Stretching zero-point energy of 1,1-dibromo-2,2-dichloroethane

Consider the 7 bonds of 1,1-dibromo-2,2-dichloroethane (SMILES ClC(Cl)C(Br)Br), with the dihedral H–C–C–H near 65°, leaving out all other motion: 1 is C–Br (1.946 Å, a = 1.6 Å⁻¹); 2 is C–C (1.530 Å, a = 1.81 Å⁻¹); 3 is C–Cl (1.798 Å, a = 1.72 Å⁻¹); 4 is C–Cl (1.782 Å, a = 1.71 Å⁻¹); 5 is C–Br (1.960 Å, a = 1.61 Å⁻¹); 6 is C–H (1.095 Å, a = 1.96 Å⁻¹); 7 is C–H (1.097 Å, a = 1.97 Å⁻¹). With Δrᵢ a bond's extension and aᵢ its Morse parameter, let xᵢ = aᵢΔrᵢ ∈ ℝ, pᵢ = −i∂/∂xᵢ and yᵢ = 1 − exp(−xᵢ). Wilson's kinetic matrix and B3LYP/def2-SVP force constants, rounded and without couplings under 0.4%, give symmetric matrices g and f. In cm⁻¹, H = p·gp + y·fy, with

p·gp = 4.14p₁² + 9.2p₂² + 5.58p₃² + 5.52p₄² + 4.2p₅² + 69.7p₆² + 70.4p₇² − 3.3p₁p₂ − 2.7(p₁p₅ + p₃p₇) − 2.5p₁p₆ − 2.9p₂p₃ − 3.5p₂p₄ − 2.8(p₂p₅ + p₄p₇) − 3.2(p₂p₆ + p₂p₇) − 3p₃p₄ − 2.4p₅p₆,
y·fy = 26300y₁² + 32700y₂² + 26000y₃² + 28200y₄² + 24500y₅² + 36000y₆² + 35100y₇² + 4500y₁y₂ + 370y₁y₃ + 6900y₁y₅ + 520y₁y₆ + 4700y₂y₃ + 4800y₂y₄ + 4000y₂y₅ + 500y₂y₆ + 810y₂y₇ + 7800y₃y₄ + 440y₃y₅ + 870y₃y₇ + 360y₄y₅ + 1000y₄y₇ + 400y₅y₆.

Bound its lowest eigenvalue E. All claims are about this model, not about experiment.

Bounds, including any figure marked "at least", are rounded outwards (lower ones down, upper ones up); within lower bounds, ε and d·η/2 are rounded up. The percentages below come from the printed numbers.

Uncoupled, each bond would be a Morse oscillator with energy √(gᵢᵢfᵢᵢ) − gᵢᵢ/4, in all 328.938 + 546.189 + 379.499 + 393.163 + 319.730 + 1566.620 + 1554.354 = 5088.493. Since |2gᵢⱼpᵢpⱼ| ≤ ε(gᵢᵢpᵢ² + gⱼⱼpⱼ²) for ε = |gᵢⱼ|/√(gᵢᵢgⱼⱼ), and likewise for f, paying for the cross terms leaves the shares (0.334, −0.07, 0.457, 0.411, 0.379, 0.791, 0.796) of the gᵢᵢ and (0.77, 0.671, 0.742, 0.752, 0.77, 0.976, 0.957) of the fᵢᵢ. With a share that is negative, this way of separating the bonds gives no useful bound.

Completing a square with any vector field F(x) gives p·gp ≥ div F − F·g⁻¹F. Take F = N(y − η) for a matrix N with diagonal d, so that div F = Σdᵢ(1 − yᵢ), and put η = f⁻¹d/2. What remains is a quadratic form, and

E ≥ tr N − d·η/2 whenever f − Nᵀg⁻¹N ⪰ 0.

For N = diag(172.8, 270.2, 247.9, 245.6, 175.5, 1462.1, 1458.9) that matrix has the pivots 16500, 20300, 12200, 13700, 14000, 2230, 5.44, and E ≥ 4033 − 31.57. The choice N = √(gf) makes the matrix vanish. Its trace is half the sum of the harmonic frequencies 478.0, 659.8, 697.1, 808.3, 1108.8, 3143.5, 3168.6, which before their rounding is at least 5032.06. It has d = (309.32, 526.52, 363.82, 375.64, 302.30, 1583.37, 1571.09) and η = (0.00447, 0.00627, 0.00524, 0.00498, 0.00477, 0.0219, 0.0222), whose unrounded values give d·η/2 ≤ 39.70.

From above, take the product of exp(−bᵢ(1 − mᵢ)xᵢ + bᵢyᵢ), with b = (79.7, 59.62, 68.26, 71.48, 76.38, 22.73, 22.33) and means ⟨y⟩ = m = (0.00479, 0.00652, 0.0055, 0.00525, 0.00507, 0.0219, 0.0222). Its energy is 2525.24 (kinetic) + 2524.90 (variances) + 40.29 (m·fm). Ritz's method multiplies it by polynomials in y. Each distance below is to the best opposite bound, 4992.36 or 4992.70, relative to the anharmonic correction 39.70.

method | bound | distance | time
N diagonal | ≥ 4001.43 | 2500% | 30 ms
N on bonds that meet (31 entries) | ≥ 4967.4 | 64% | 70 ms
N full (49 entries) | ≥ 4992.36 | 0.86% | 30 ms
degree 0 (1 function) | ≤ 5090.5 | 247% | 60 ms
degree 2 (36 functions) | ≤ 5004.3 | 30% | 50 ms
degree 4 (330 functions) | ≤ 4994.2 | 4.6% | 80 ms
degree 6 (1716 functions) | ≤ 4992.88 | 1.3% | 200 ms
degree 8 (6435 functions) | ≤ 4992.70 | 0.86% | 500 ms

So 4992.36 ≤ E ≤ 4992.70 for 1,1-dibromo-2,2-dichloroethane, and the uncoupled value is too high by at least 95.

Forcing some entries of N to zero, and maximizing its trace again, shows what the 5 kinds of pair with the largest |NᵢⱼNⱼᵢ| are worth; the loss is the fall in the lower bound. Couplings are relative to the geometric mean of the diagonal, and the correlation of the y's is the Ritz state's.

pairs | bonds | in g | in f | correlation | loss
(2,4) | C–C, C–Cl | −0.246 | 0.079 | −0.163 | 83
(1,2) | C–Br, C–C | −0.267 | 0.077 | −0.173 | 89
(1,5) | C–Br, C–Br | −0.324 | 0.136 | −0.249 | 78
(2,5) | C–C, C–Br | −0.225 | 0.071 | −0.148 | 73
(2,3) | C–C, C–Cl | −0.202 | 0.081 | −0.141 | 62

For other masses, recalculate the full N, and the Ritz value at degree 8 with b and m adapted to the new g. A deuteron on bond 6 makes g₆₆ = 37.6 and 4576.52 ≤ E ≤ 4576.87. A deuteron on bond 7 makes g₇₇ = 37.97 and 4579.63 ≤ E ≤ 4579.97. In this model deuterium therefore prefers bond 6 (C–H), by at least 2.7 cm⁻¹.

Gaps and ratios use the printed bounds unless stated. Intermediate decimals and uncertified values are each rounded from full precision. The final lower bound is that of the full N, kept to eight decimals.